Weighted clusters for a Kitaev–Heisenberg–Γ-type model on the hyperoctagon lattice, K = (−1, −1), J = 0.5, Γ = 1

Spins 1/2 with Pauli matrices σ = (X, Y, Z) sit on the infinite hyperoctagon lattice (the cubic three-coordinated net (10,3)-a). Its 3D cell has twelve sites (A1 to A3, B1 to B9), and B6(0,0,−1) is B6 shifted by (0,0,−1) cells. Each cell's 18 bonds form two symmetry classes:
class 1, K₁ = −1: x-bonds A1–B2, A2–B6(0,0,−1), A3–B4(0,1,1); y-bonds A1–B1, A2–B7, A3–B8; z-bonds A1–B5, A2–B3, A3–B9 (making three-arm stars)
class 2, K₂ = −1: x-bonds B1–B3, B5–B8(−1,0,0), B7–B9; y-bonds B2–B9(−1,−1,0), B3–B4, B5–B6; z-bonds B1–B4(−1,0,0), B2–B7(0,−1,0), B6–B8 (making chains)
H = Σ K σᵞᵢσᵞⱼ + J Σ σᵢ·σⱼ + Γ Σ (σᵅᵢσᵝⱼ + σᵝᵢσᵅⱼ) counts each bond once, with J = 0.5 and Γ = 1. Here γ is the bond's own axis, and α and β are the other two. Bound the ground-state energy per site, e.

Bounds are rounded outwards (lower ones down, upper ones up). Gaps and percentages come from the printed numbers.

Let k₁, k₂ be the means of ⟨σᵞσᵞ⟩ over each class, c₁, c₂ those of ⟨σ·σ⟩ over each class and g₁, g₂ those of ⟨σᵅσᵝ + σᵝσᵅ⟩ over each class. Then e = −0.75 k₁ − 0.75 k₂ + 0.375 c₁ + 0.375 c₂ + 0.75 g₁ + 0.75 g₂. A symmetry that permutes the bonds' axes permutes X, Y and Z with them, by a rotation that includes time reversal if the permutation is odd. One bond is diagonal in Bell states, with levels −0.5, 1.5, −2.5, 1.5. Term by term, e ≥ −(3/2) × 2.5 = −3.7500.

Any state bounds e from above. These repeat a unit along the given cell vectors, perhaps with commuting or disjoint gates on top, so that interval arithmetic can evaluate them on the infinite lattice.
optimized unit | repeated by | e ≤
24 unentangled spins | (2,0,0) (0,1,0) (0,0,1) | −1.2775
twelve spins with 18 commuting gates exp(−iθSᶻSᶻ), one a bond, in local axes | (1,0,0) (0,1,0) (0,0,1) | −1.6252
one 16-site and one 8-site cluster | (2,0,0) (0,1,0) (0,0,1) | −1.5794
one 12-site cluster joined by three 4-site gates | (1,0,0) (0,1,0) (0,0,1) | −1.7233

For Anderson's cluster bound, spread one cell's total couplings, −9 for k₁, −9 for k₂, 4.5 for c₁, 4.5 for c₂, 9 for g₁ and 9 for g₂, over the matching terms in a cluster, to make an operator W. Averaged over its symmetry copies, ⟨W⟩ = 12e in the ground state, so e ≥ λ/12 for its lowest eigenvalue λ. The weights can be tuned, and other terms added with weights that cancel over equivalent places, since neither changes that average. These are four of 28 clusters tried with tuned weights, each the best trade-off of bound and simplicity in its size range, except III, picked as a weaker contrast:
I, B1 with its three neighbours and two further sites: B1, A1, B3, B4(−1,0,0), B2, B5
II, A1 with its three neighbours and four further sites: A1, B2, B1, B5, B3, B8(−1,0,0), B6, B4(−1,0,0)
III, a class-2 bond with its four neighbours and two further sites: B1, B3, A1, A2, B4, B4(−1,0,0), B2, B6(0,0,−1)
IV, B1 with its three neighbours and six further sites: B1, A1, B3, B4(−1,0,0), A2, A3(−1,−1,−1), B2, B5, B4, B3(−1,0,0)

The table has certified lower bounds on e, with the number of free weights in brackets. The gap is from a row's best bound to the best trial state's energy, relative to that energy's magnitude, 1.7233.
cluster | sites | bonds by class | equal weights | tuned weights | added pair terms | gap | seconds
I | 6 | 3+2 | −2.2589 | −2.1288 (3) | −2.0979 (23) | 22% | 0.3
II | 8 | 3+4 | −2.1470 | −2.0519 (6) | −1.9838 (64) | 15% | 4
III | 8 | 4+3 | −2.4324 | −2.1084 (6) | −2.0589 (41) | 19% | 3
IV | 10 | 5+4 | −2.1010 | −1.9976 (9) | not run | 16% | 4
On II, tuned weights close 22% of the gap from −2.1470 and added pair terms 16%.

Number the sites of IV from 1 to 10. Each row's terms share its weight evenly.
for | terms | equal weight | mean in a ground state of that W | tuned weight
k₁ | 1–2 | −1.8 | 0.353 | −4.19
k₁ | 2–7, 2–8 | −3.6 | 0.561 | −2.69
k₁ | 3–5, 4–6 | −3.6 | 0.462 | −2.12
k₂ | 1–3, 1–4 | −4.5 | 0.426 | −7.16
k₂ | 3–9, 4–10 | −4.5 | 0.600 | −1.84
c₁ | 1–2 | 0.9 | 0.324 | 2.14
c₁ | 2–7, 2–8 | 1.8 | 0.334 | 1.31
c₁ | 3–5, 4–6 | 1.8 | 0.158 | 1.05
c₂ | 1–3, 1–4 | 2.25 | 0.331 | 3.71
c₂ | 3–9, 4–10 | 2.25 | 0.395 | 0.79
g₁ | 1–2 | 1.8 | −0.761 | 3.82
g₁ | 2–7, 2–8 | 3.6 | −1.201 | 2.89
g₁ | 3–5, 4–6 | 3.6 | −1.010 | 2.29
g₂ | 1–3, 1–4 | 4.5 | −0.872 | 6.82
g₂ | 3–9, 4–10 | 4.5 | −1.296 | 2.18
Equal weights let g₁ be −1.201 on 2–7 but −0.761 on the equivalent 1–2. Tuning gives these two terms the weights 1.4 and 3.8, and both means become −1.031 in a mixture of the tuned W's lowest states. With these rounded weights, interval Cholesky factorization proves W ≥ −23.9712, so e ≥ −1.9976.

The best lower bound is the table's entry for II with added pair terms, whose certificate isn't printed. So −1.9838 ≤ e ≤ −1.7233, which is 0.4458 to 0.7063 below the unentangled state's −1.2775. Diagonalizing 12 sites with periods (1,0,0) (0,1,0) (0,0,1) gives an uncertified −1.7574.
uncertified mean | optimum of cluster II | best trial state | difference × coefficient in e
k₁ | 0.4709 | 0.4525 | 0.0138
k₂ | 0.5128 | 0.3824 | 0.0978
c₁ | 0.3815 | 0.4507 | 0.0260
c₂ | 0.4551 | 0.0912 | −0.1365
g₁ | −0.9964 | −0.9558 | 0.0305
g₂ | −1.0830 | −0.7781 | 0.2287
The last column adds up to 0.2603, which differs from cluster II's gap of 0.2605 owing to rounding.

Retuning cluster II, without added terms, at other values of Γ gives these bounds, beside some of its uncertified means:
Γ | e ≥ | g₁ | g₂
0.25 | −0.9382 | −0.65 | −0.91
0.5 | −1.2799 | −0.88 | −1.09
0.75 | −1.6594 | −0.96 | −1.11
1.25 | −2.4500 | −1.03 | −1.11
1.5 | −2.8508 | −1.04 | −1.11
2 | −3.6570 | −1.05 | −1.11
Used as a trial state at another Γ, the original ground state has energy e + (0.75 g₁ + 0.75 g₂)(Γ − 1), which can't be below that row's bound. Since e ≤ −1.7233, Γ = 2 gives 0.75 g₁ + 0.75 g₂ ≥ (−3.6570 + 1.7233)/1 ≥ −1.934 and Γ = 0.25 gives 0.75 g₁ + 0.75 g₂ ≤ (−0.9382 + 1.7233)/(−0.75) ≤ −1.046.